Cutting planes from counting electrons and coupling spins: 12 electrons in 9 orbitals of CoH(NH₂)⁻

CoH(NH₂)⁻, linear at the metal. It lies in the yz plane. Bond lengths in Å: Co–H2 1.55. We keep 12 electrons in 9 localized RHF/def2-SVP orbitals, and freeze the other 26. Filled in the mean field: 1 = sp(N), 2 = dx²−y²(Co), 3 = dxz(Co), 4 = dyz(Co), 5 = σ(Co–H2), 6 = sd(Co). Empty: 7 = dxy(Co), 8 = σ*(Co–H2), 9 = outer dxz(Co). Outer orbitals lie beyond the valence shells.

H = Σ h_pq E_pq + ½ Σ (pq|rs)(E_pq E_rs − δ_qr E_ps), where E_pq = a_p†a_q + b_p†b_q, and a and b annihilate up and down electrons. Our bounds are for this finite model, defined by these rounded integrals, with h_pq = h_qp, (pq|rs) = (qp|rs) = (rs|pq) and all others zero. Repulsion integrals under 12 were replaced by their mean field. All energies are in millihartree.
h11 = −4352, h22 = −7393, h33 = −7412, h44 = −7392, h55 = −3970, h66 = −5535, h77 = −7280, h88 = −4637, h99 = −4277, h15 = −296, h16 = 447, h18 = −405, h26 = −5, h39 = 1333, h56 = 839, h58 = −677, h68 = 1768
(11|11) = 702, (11|22) = 357, (11|33) = 373, (11|44) = 375, (11|55) = 198, (11|66) = 318, (11|77) = 355, (11|88) = 358, (11|99) = 312, (22|22) = 962, (22|33) = 883, (22|44) = 879, (22|55) = 362, (22|66) = 624, (22|77) = 904, (22|88) = 522, (22|99) = 593, (33|33) = 951, (33|44) = 874, (33|55) = 380, (33|66) = 635, (33|77) = 867, (33|88) = 534, (33|99) = 626, (44|44) = 943, (44|55) = 378, (44|66) = 633, (44|77) = 863, (44|88) = 533, (44|99) = 588, (55|55) = 524, (55|66) = 319, (55|77) = 360, (55|88) = 369, (55|99) = 383, (66|66) = 499, (66|77) = 615, (66|88) = 421, (66|99) = 464, (77|77) = 927, (77|88) = 515, (77|99) = 586, (88|88) = 416, (88|99) = 416, (99|99) = 517
(18|18) = 57, (23|23) = 37, (24|24) = 37, (26|26) = 27, (27|27) = 20, (28|28) = 17, (29|29) = 12, (34|34) = 36, (36|36) = 15, (37|37) = 36, (39|39) = 130, (46|46) = 15, (47|47) = 36, (49|49) = 12, (56|56) = 24, (58|58) = 78, (59|59) = 30, (67|67) = 27, (68|68) = 105, (69|69) = 12, (78|78) = 16, (79|79) = 12
(11|15) = 17, (11|16) = −22, (11|18) = −113, (11|39) = −19, (11|56) = −31, (11|58) = 41, (11|68) = −49, (22|15) = 29, (22|16) = −52, (22|18) = 66, (22|39) = −213, (22|56) = −103, (22|58) = 99, (22|68) = −230, (33|15) = 30, (33|16) = −59, (33|18) = 67, (33|26) = 16, (33|39) = −234, (33|56) = −112, (33|58) = 100, (33|68) = −245, (44|15) = 30, (44|16) = −58, (44|18) = 66, (44|26) = −13, (44|39) = −209, (44|56) = −111, (44|58) = 100, (44|68) = −243, (55|16) = −16, (55|18) = 37, (55|56) = −34, (55|58) = −90, (55|68) = −54, (66|15) = 21, (66|16) = −36, (66|18) = 45, (66|39) = −121, (66|56) = −72, (66|58) = 67, (66|68) = −154, (77|15) = 28, (77|16) = −51, (77|18) = 64, (77|39) = −205, (77|56) = −100, (77|58) = 97, (77|68) = −223, (88|16) = −31, (88|18) = 13, (88|39) = −86, (88|56) = −59, (88|68) = −118, (99|15) = 14, (99|16) = −31, (99|18) = 40, (99|39) = −87, (99|56) = −59, (99|58) = 39, (99|68) = −125
(15|58) = 14, (15|68) = −12, (16|39) = 21, (16|68) = 26, (18|39) = −21, (18|68) = −25, (23|29) = −12, (23|47) = 16, (24|37) = −16, (26|28) = −15, (34|49) = −12, (34|67) = 15, (39|56) = 38, (39|58) = −39, (39|68) = 91, (56|58) = −14, (56|68) = 47, (58|68) = −40, (67|78) = −14

How far can a lower bound on the energy E of the lowest singlet be raised by linear inequalities that can be derived by hand, with no new matrix conditions? The variational 2-RDM (two-electron reduced density matrix) lower bound, or bootstrap, is a semidefinite program. Its unknowns are the one- and two-body moments (expectation values), and it minimizes ⟨H⟩ under conditions that the true state meets. The moments that it finds, the minimizer, need not be those of any state. They can be taken real, and averaged over spin rotations and the changes of orbitals' signs that leave H unchanged. We start with the sum rules ⟨N⟩ = 12, ⟨E_pq N⟩ = 12⟨E_pq⟩ and ⟨S²⟩ = 0, and with ⟨O†O⟩ ≥ 0 for every O that removes two electrons (the P condition), adds two (Q) or moves one (G). At each step we try several further conditions, and keep the cheapest that gains at least two thirds as much as the best.

For orbital 1, say, α1 = a1†a1, β1 = b1†b1, α1′ = 1 − α1, n1 = E11, m1 = 2 − n1, S1 is its spin, and z1, s1 and d1 project on zero, single and double occupation. A configuration lists the number of electrons in each orbital. The upper bound comes from a trial state, here the lowest singlet eigenvector, at −37628.100. Its main configurations, with their weights rounded down, are 222222000 75.1%, 222022200 11.2%, 220222200 6.0%, 202222200 2.9%, 222220200 1.1%, 222220020 0.97%. Numbers are computed in floating point unless they are called proved. Proved bounds are rounded outwards. Unproved energies and gains can be off by 1 in their last digit, as we round them so that they add up. Working uses the printed numbers, an expectation value given without working uses the unrounded moments, and a 0 may be a small number rounded.

Step 1. P, Q and G give −37644.700, which leaves a gap of 16.600. We show a few of the moments, rounded, in units of 10⁻⁴. We mostly pick ones that differ a lot from the trial state's, or that a test below depends on.
moment | meaning | trial state | minimizer
d9 | outer dxz(Co) doubly occupied | 20 | 71
n7 | electrons in dxy(Co) | 4452 | 10570
S3·S9 | spin correlation of dxz(Co) and outer dxz(Co) | −65 | −86
S4·S7 | spin correlation of dyz(Co) and dxy(Co) | 0 | −1125
S5·S9 | spin correlation of σ(Co–H2) and outer dxz(Co) | 0 | 26
E86 | an electron from sd(Co) to σ*(Co–H2) | −135 | −325
E93E86 | electrons from dxz(Co) to outer dxz(Co) and from sd(Co) to σ*(Co–H2) | −1519 | −1879
Against the trial state, the minimizer changes the terms of H that move no electrons by +8.90. Among the others, it saves most on moving two electrons from dxz(Co) and sd(Co) to σ*(Co–H2) and outer dxz(Co) (−6.55), then an electron from sd(Co) to σ*(Co–H2) (−5.66), then two electrons from dx²−y²(Co) and dxz(Co) to dyz(Co) and dxy(Co) (−3.81).

To find the numbered tests, we scan thousands of simple inequalities at the minimizer, and pick a few that it breaks, favouring short ones with a large estimated gain.

(1) W = S3·S9 − S5·S9 vanishes unless outer dxz(Co) has an unpaired electron. If only orbital 3 has one too, W ≥ −¾, and if only 5 has, W ≥ −¼. If both have, W is 0 in the quartet and ±½√3 in the doublets. So, rounding down, W ≥ −⅞ s9.
⟨⅞ s9 + S3·S9 − S5·S9⟩ = ⅞(44) + (−86) − 26 = −73.5, which is impossible. The trial state gives 10.7.

(2) Let T = S1 + S3 + S9, the spin of sp(N), dxz(Co) and outer dxz(Co), and X = s3 − s1 − s9. If just 3 is singly occupied, X = 1 and a spin is left over, so T² ≥ ¾. Otherwise X ≤ 0. So T² ≥ ¾X.
⟨T² − ¾X⟩ = ⟨(3/2) s1 + (3/2) s9 + 2 S1·S3 + 2 S1·S9 + 2 S3·S9⟩ = (3/2)(12) + (3/2)(44) + 2(0) + 2(4) + 2(−86) = −80, which is impossible. The trial state gives 13.5. Mixing in 80/93.5 ≈ 86% of the trial state would repair it, so alone it can close at most that much of the gap.

(3) The spin of outer dxz(Co) can't pair fully with dxz(Co) and dxy(Co) at once. They have spin j ≤ 1, and its product with a spin ½ is at least −(j + 1)/2. So S9·(S3 + S7) ≥ −s9.
⟨s9 + S3·S9 + S7·S9⟩ = 44 + (−86) + (−1) = −43, which is impossible. The trial state gives 21.6. So alone it can close at most 43/64.6 ≈ 67% of the gap.

A condition's cost is its number of Lagrange multipliers: one for an equation or inequality, and r(r + 1)/2 for each spin block with r rows, which makes 10044 for P, Q and G. Its gain is the rise in the bound when we add it and solve again.
condition | cost | gain
(1) alone | 1 | 1.011
(2) alone | 1 | 0.177
(3) alone | 1 | 0.300
(1), (2) and (3) | 3 | 1.011
(2) for every choice of orbitals | 252 | 0.180
(3) for every choice of orbitals | 252 | 0.737
We keep (1) alone, and the gap falls to 15.589.

Step 2.
moment | meaning | trial state | minimizer
d9 | outer dxz(Co) doubly occupied | 20 | 52
n7 | electrons in dxy(Co) | 4452 | 10426
m5n9 | holes in σ(Co–H2) times electrons in outer dxz(Co) | 16 | 226
S4·S7 | spin correlation of dyz(Co) and dxy(Co) | 0 | −1148
E93E86 | electrons from dxz(Co) to outer dxz(Co) and from sd(Co) to σ*(Co–H2) | −1519 | −1836

(4) X = α3′ + β5′ − α9 takes integer values, so X(X − 1) ≥ 0.
⟨½X(X − 1)⟩ = ⟨α9 + α3′β5′ − α3′α9 − β5′α9⟩ = 93 + 10 − 93 − 55 = −45, which is impossible. The trial state gives 3.7.

(5) The spin of dxz(Co) can couple to outer dxz(Co) only while that holds one electron, and S3·S9 is −¾ in a singlet and ¼ in a triplet. So S3·S9 ≥ −¾ s9.
⟨¾ s9 + S3·S9⟩ = ¾(82) + (−78) = −16.5, which is impossible. The trial state gives 0.

condition | cost | gain
(4) alone | 1 | 0.305
(5) alone | 1 | 0.096
(3) alone | 1 | 0.000
(4) and (5) | 2 | 0.471
(5) for every choice of orbitals | 72 | 0.097
(4) for every choice of orbitals | 252 | 0.555
(3) for every choice of orbitals | 252 | 0.025
The last addition has cut the gain of (3) for every choice of orbitals from 0.737 to 0.025. We keep (4) and (5), and the gap falls to 15.118.

Step 3.
moment | meaning | trial state | minimizer
n7 | electrons in dxy(Co) | 4452 | 10527
m6n8 | holes in sd(Co) times electrons in σ*(Co–H2) | 648 | 1234
S1·S9 | spin correlation of sp(N) and outer dxz(Co) | 0 | 8
S4·S7 | spin correlation of dyz(Co) and dxy(Co) | 0 | −1176
E93E86 | electrons from dxz(Co) to outer dxz(Co) and from sd(Co) to σ*(Co–H2) | −1519 | −1816

(6) The spin of outer dxz(Co) can couple to sp(N) only while that holds one electron. So S1·S9 ≤ ¼ s1.
⟨¼ s1 − S1·S9⟩ = ¼(13) − 8 = −4.75, which is impossible. The trial state gives 2.2. So alone it can close at most 4.75/6.95 ≈ 68% of the gap.

(7) X = m1 + m5 + m6 − n8, or 6 less the electrons in sp(N), σ(Co–H2), sd(Co) and σ*(Co–H2), takes integer values, so X² ≥ X.
⟨X⟩ = ⟨m1 + m5 + m6 − n8⟩ = 42 + 248 + 1284 − 712 = 862
⟨X²⟩ = ⟨m1 + m5 + m6 + n8 + 2 z1 + 2 z5 + 2 z6 + 2 d8 + 2 m1m5 + 2 m1m6 − 2 m1n8 + 2 m5m6 − 2 m5n8 − 2 m6n8⟩ = 42 + 248 + 1284 + 712 + 2(15) + 2(76) + 2(343) + 2(317) + 2(9) + 2(15) − 2(81) + 2(187) − 2(467) − 2(1234) = 646
⟨½X(X − 1)⟩ = ½(646) − ½(862) = −108, which is impossible. The trial state gives 133. So alone it can close at most 108/241 ≈ 45% of the gap.

(8) X = α1′ + α5′ + α6′ − α8 takes integer values, so X(X − 1) ≥ 0.
⟨½X(X − 1)⟩ = ⟨α8 + α1′α5′ + α1′α6′ − α1′α8 + α5′α6′ − α5′α8 − α6′α8⟩ = 356 + 2 + 3 − 21 + 49 − 118 − 321 = −50, which is impossible. The trial state gives 2.8.

condition | cost | gain
(6) alone | 1 | 0.040
(7) alone | 1 | 0.098
(8) alone | 1 | 0.566
(3) alone | 1 | 0.001
(6), (7) and (8) | 3 | 0.590
(6) for every choice of orbitals | 72 | 0.045
(3) for every choice of orbitals | 252 | 0.027
We keep (8) alone, and the gap falls to 14.552.

Step 4.
moment | meaning | trial state | minimizer
n7 | electrons in dxy(Co) | 4452 | 10813
m1n9 | holes in sp(N) times electrons in outer dxz(Co) | 3 | 45
m3n9 | holes in dxz(Co) times electrons in outer dxz(Co) | 162 | 257
S4·S7 | spin correlation of dyz(Co) and dxy(Co) | 0 | −1273
E86 | an electron from sd(Co) to σ*(Co–H2) | −135 | −368
Against the trial state, the minimizer changes the terms of H that move no electrons by +8.31. Among the others, it saves most on moving an electron from sd(Co) to σ*(Co–H2) (−6.75), then two electrons from dxz(Co) and sd(Co) to σ*(Co–H2) and outer dxz(Co) (−4.34), then two electrons from dx²−y²(Co) and dxz(Co) to dyz(Co) and dxy(Co) (−4.20).

(9) X = α1′ + β3′ − β9 takes integer values, so X(X − 1) ≥ 0.
⟨½X(X − 1)⟩ = ⟨β9 + α1′β3′ − α1′β9 − β3′β9⟩ = 86 + 4 − 14 − 86 = −10, which is impossible. The trial state gives 2.2. So alone it can close at most 10/12.2 ≈ 82% of the gap.

A triangle inequality says that the probabilities of an occupation pattern on three spin orbitals and of its opposite have a nonnegative sum.
condition | cost | gain
(9) alone | 1 | 0.058
(7) alone | 1 | 0.000
(6) for every choice of orbitals | 72 | 0.024
(9) for every choice of orbitals | 252 | 0.079
all triangle inequalities | 1632 | 0.342
We keep all triangle inequalities, and the gap falls to 14.210.

In one more step we solve with 3 conditions, but the one that we would keep narrows the gap by under 1%. We stop without it.

Erdahl's T1 condition is ⟨O†O + OO†⟩ ≥ 0 for any sum O of products of three annihilators. The three-body terms cancel. T2 is like T1, but for products of a creator followed by two annihilators. T2′ extends T2 by letting each of its two squares add its own single annihilators, on any of the same orbitals, to O.
These four additions cost 1636, and close 14% of the gap. Leaving out each addition in turn would lose 0.048, 0.000, 0.000 and 0.342. So (4) and (5), for one, could now be dropped. For comparison, P, Q and G would leave 10.426 with all of T1 at a cost of 32490, or 2.871 with all of T2′ at a cost of 332028. On top of all of T2′, our inequalities would still gain 0.061, so it doesn't imply them all.

For the conditions that we kept, the Lagrange multipliers write H as a constant plus terms with nonnegative expectation values (a sum-of-squares certificate, too long to print). Rounding them and the trial state, checking in exact arithmetic and rounding the result outwards proves −37642.311 ≤ E ≤ −37628.099.
Evaluating the certificate in the trial state shows where the remaining gap is, rounded so as to add up: 1.562 in P, 3.434 in Q, 8.451 in G, 0.061 in (1), 0.018 in (4) and (5) and 0.684 in all triangle inequalities. The other condition has under 0.001.